A Landau-level droplet of nine spin-polarized fermions at L = 54 with V₁ repulsion: bounds from smaller clusters

Nine spin-polarized fermions in the plane are restricted to one Landau level, with orbitals of angular momentum 0, 1, 2, … and total angular momentum L = 54, which leaves 318 states. A pair of relative angular momentum m (odd) has the energy V_m = 1 at m = 1 and 0 beyond. Bound the least interaction energy E.

Bounds are rounded outwards (lower ones down, upper ones up), the certificate's constant down, and the first term of each S(x) up. Gaps come from the printed numbers.

The energy is Σ V_m n_m, where n_m ≥ 0 is the mean number of pairs with that m, so conditions on the n_m bound it from below. The m of the 36 pairs sum to 9/2 times the part of L that isn't in the centre of mass, so Σ m n_m ≤ 9·54/2 = 243, a mean m ≤ 27/4. That allows n₃ = 36, so it gives only E ≥ 0.

The guiding-centre structure factor at wave number √x is a mean square. Averaged over directions, that says S(x) = 4.5 exp(x/2) + Σ n_m L_m(x) ≥ 0, with Laguerre's L_m. With the first term rounded up, that optimum has S(1) ≈ 7.42 + 36·(−0.667) ≈ −16.6. Imposing it at 19 points up to x = 5 gives 2.27, at n₁ ≈ 2.27, n₃ ≈ 17.47, n₉ ≈ 4.66, n₁₁ ≈ 9.16, n₁₇ ≈ 0.343 and n₁₉ ≈ 2.09 (rounded afterwards). The rounded certificate is V_m ≥ 0.7615 − 0.05811 m + 0.1057 L_m(0.5) + 1.117 L_m(0.6) + 0.3329 L_m(1.5) + 0.03682 L_m(2) for m = 1, 3, …, 53, so E ≥ 36·0.7615 − 0.05811·243 − 0.1057·5.78 − 1.117·6.08 − 0.3329·9.53 − 0.03682·12.24 ≥ 2.26. The unrounded certificate, which isn't printed, proves the stronger 2.27.

Clusters give another bound. Let e_k(M) be the least energy of k particles with angular momentum M. Any k of the nine have the same energy per pair as the whole, and a mean internal M ≤ 54(k − 1)/8, so the lower convex hull of e_k over all M ≤ 54 bounds that energy. Only M near the mean are listed, but the hull also takes in the others, bounded by diagonalization or by the hull for k − 1.
k = 3, mean M ≤ 27/2: the bound on e₃(9) is already 0, so there is no gain.
k = 4, mean M ≤ 81/4: the bound on e₄(18) is already 0, so there is no gain.
k = 5, mean M ≤ 27: for M = 22 to 32, e₅ ≥ 0.9918, 0.9918, 0.9918, 0.4191, 0.4191, 0.4191, 0.4191, 0.4191, 0, 0, 0. The hull rests on M = 25 and 30, so E ≥ (36/10)·[(3/5)·0.4191 + (2/5)·0] ≥ 0.90.
k = 6, mean M ≤ 135/4: for M = 29 to 38, e₆ ≥ 2.1856, 1.5481, 1.5481, 1.5481, 1.2347, 1.2347, 0.8329, 0.8329, 0.8329, 0.8329. The hull rests on M = 30 and 35, so E ≥ (36/15)·[(1/4)·1.5481 + (3/4)·0.8329] ≥ 2.42.

From above, the best single configuration, in the orbitals 0, 1, 2, 6, 7, 8, 9, 10, 11, has n₁, n₃, …, n₁₅ ≈ 7.13, 7.18, 5.53, 4.61, 3.18, 1.96, 1.80, 1.85 and, from all its unrounded n_m, E ≤ 7.13. Diagonalization gives 6.01, 8.15, 6.18, 4.24, 2.94, 2.27, 1.87, 1.56 and E ≤ 6.02.
bound | largest matrix | E ≥ | gap/6.02 | time
pairs | 1 | 0.00 | 100% | –
pairs and S(x) | 1 | 2.27 | 62% | 70 ms
k = 3 | 27 | 0.00 | 100% | 10 ms
k = 4 | 94 | 0.00 | 100% | 20 ms
k = 5 | 255 | 0.90 | 85% | 50 ms
k = 6 | 1057 | 2.42 | 60% | 1 s

For L = 51 to 56, the best of these methods, rerun at each L (reaching k = 8, 8, 6, 6, 6 and 6, with clusters capped at 1,600 states), put E in [5.72, 7.00], [5.41, 6.70], [2.64, 6.56], [2.42, 6.02], [2.21, 6.02], [1.99, 5.68].